The electron repulsion of chloramine from density matrices under an energy cap

Chloramine, NH₂Cl, has the mirror plane yz, with z pointing from N to Cl and the NH₂ bisector tilted by ω from −z towards +y. It has N–H = 1.02 Å, N–Cl = 1.77 Å, ∠HNH = 105° and ω = 67°. Ĥ is the Coulomb Hamiltonian of 10 electrons (16 more are frozen) in 8 orbitals: 2a″² 8a′² 9a′² 3a″² 10a′² of Hartree–Fock (RHF) in cc-pVDZ, and the 3 virtual combinations closest to the STO-3G space. Its rounded integrals define a finite-basis problem, not the continuum one. Energies are in mEh, with totals counted from E(RHF) = −515.072 Eh. The Fock levels are 2a″ −690 (56% on N), 8a′ −598 (49% on N), 9a′ −527 (54% on Cl), 3a″ −452 (94% on Cl), 10a′ −409 (60% on Cl), 11a′ 257 (52% on N), 12a′ 559 (59% on H) and 4a″ 579 (59% on H). Percentages are uncertified weights of orbitals on sets of like atoms and, below, of vectors in excitations i → a of the RHF determinant (only the largest are listed).

ψ is the lowest of 606 ¹A′ states (in Cs), and A is the electron repulsion, Σ1/r_ij over pairs of the 10 active electrons (in Eh). Operators are projected on these states. Enclose ⟨A⟩ in ψ by semidefinite programs over the 583 elements of the one- and two-electron density matrices, given the electron number N, the spin S and an upper bound U on the energy. Bounds are rounded outwards. Widths are taken from the printed bounds; other table entries, intermediate steps and diagnostics use unrounded values.

On the ¹A′ states, verified factorizations give A₋ = 15.13 ≤ A ≤ A₊ = 23.86. Every state has ⟨O†O⟩ ≥ 0 for O ~ aa (D), a†a† (Q) and a†a (G), and ⟨O†O + OO†⟩ ≥ 0 for aaa (T1) and a†aa (T2). For O ~ a†a that keep its spin and spatial symmetry, the eigenstate ψ also obeys 13 Brillouin equations ⟨[Ĥ, O]⟩ = 0 (B) and, being the lowest, stability, ⟨[O†, [Ĥ, O]]⟩ ≥ 0 (St). So ⟨A⟩ lies between the extremes of A over all density matrices that pass these tests and have ⟨Ĥ⟩ ≤ U; no gap is needed. With U = −49.19, from full CI, verified dual solutions give these intervals, whose widths are in units of 0.0970, the distance from RHF's 17.0215 to the uncertified true 16.9245:
conditions | largest block | seconds | energy ≥ | ⟨A⟩ | width
D and occupations ≤ 2 | 21 | 0.77 | −5102 | [10.36, 18.32] | 82
DQ | 21 | 1.4 | −170 | [16.09, 17.35] | 13
DQG | 34 | 3.4 | −54.3 | [16.78, 17.05] | 2.8
DQG + B | 34 | 3.1 | −54.3 | [16.867, 16.949] | 0.85
DQG + T1 + T2 | 260 | 120 | −49.266 | [16.908, 16.940] | 0.33
DQG + T1 + T2 + B | 260 | 120 | −49.266 | [16.9197, 16.9287] | 0.093

B removes 70% of the DQG width. It cannot raise the energy bound, since the relaxed set is closed under orbital rotations. T1 and T2 take the distance from that bound to U from 5.11 to 0.076, for which a square-root law predicts a width of 0.27×√(0.076/5.11) ≈ 0.033; it is 0.032. Keeping occupations between 0 and 2, DQG + B gives [16.84, 16.96] without D, [16.83, 16.97] without Q and [16.30, 16.99] without G.

On states of this N and S, with the squares O†O sorted by O's spin, the DQG certificates read, with rounded multipliers, A − 16.78 ⪰ 0.0126(U − Ĥ) + squares, whose mean in ψ includes 64% from singlet G, 17% from triplet G and 9.1% from singlet Q; and 17.05 − A ⪰ 0.0132(U − Ĥ) + squares, whose mean in ψ includes 64% from singlet G, 19% from triplet G and 5.3% from singlet Q. DQG's extreme one-electron density matrices (uncertified) differ most in:
element | at the minimum | in ψ | at the maximum
2a″–4a″ | 0.078 | 0.011 | −0.053
8a′–12a′ | 0.051 | 0.007 | −0.033
10a′–12a′ | 0.053 | 0.020 | −0.008
3a″–4a″ | 0.030 | 0.005 | −0.014
The minimum has |⟨[Ĥ, O]⟩| = 170 for the rotation of 2a″ into 4a″, and a violated doublet T2 condition, led by a†(9a′) a(8a′) a(11a′). The maximum has |⟨[Ĥ, O]⟩| = 170 for the rotation of 2a″ into 4a″, and a violated doublet T2 condition, led by a†(11a′) a(12a′) a(8a′).

Looser caps give these intervals, beside the extremes over genuine states under the same cap:
cap U | all ¹A′ states (uncertified) | DQG | DQG + B | DQG + B + St
none | – | [A₋, 23.86] | [15.67, 23.82] | [16.11, 18.72]
0 (RHF) | [16.54, 17.34] | [16.50, 17.35] | [16.76, 17.04] | [16.76, 17.04]
−47.8 (CISD) | [16.86, 16.99] | [16.76, 17.06] | [16.862, 16.954] | [16.862, 16.954]
−49.19 (full CI) | [16.9201, 16.9289] | [16.78, 17.05] | [16.867, 16.949] | [16.867, 16.949]

Under the RHF and CISD caps, DQG + B gives a narrower interval than perfect knowledge of which density matrices belong to states would. With no cap, B and St leave 30% of DQG's interval, and B alone 93%. The RHF value, 17.02146, is first excluded by DQG + B, and DQG + T1 + T2 + B proves that correlation in this space lowers ⟨A⟩ by 0.0927 to 0.1018 Eh.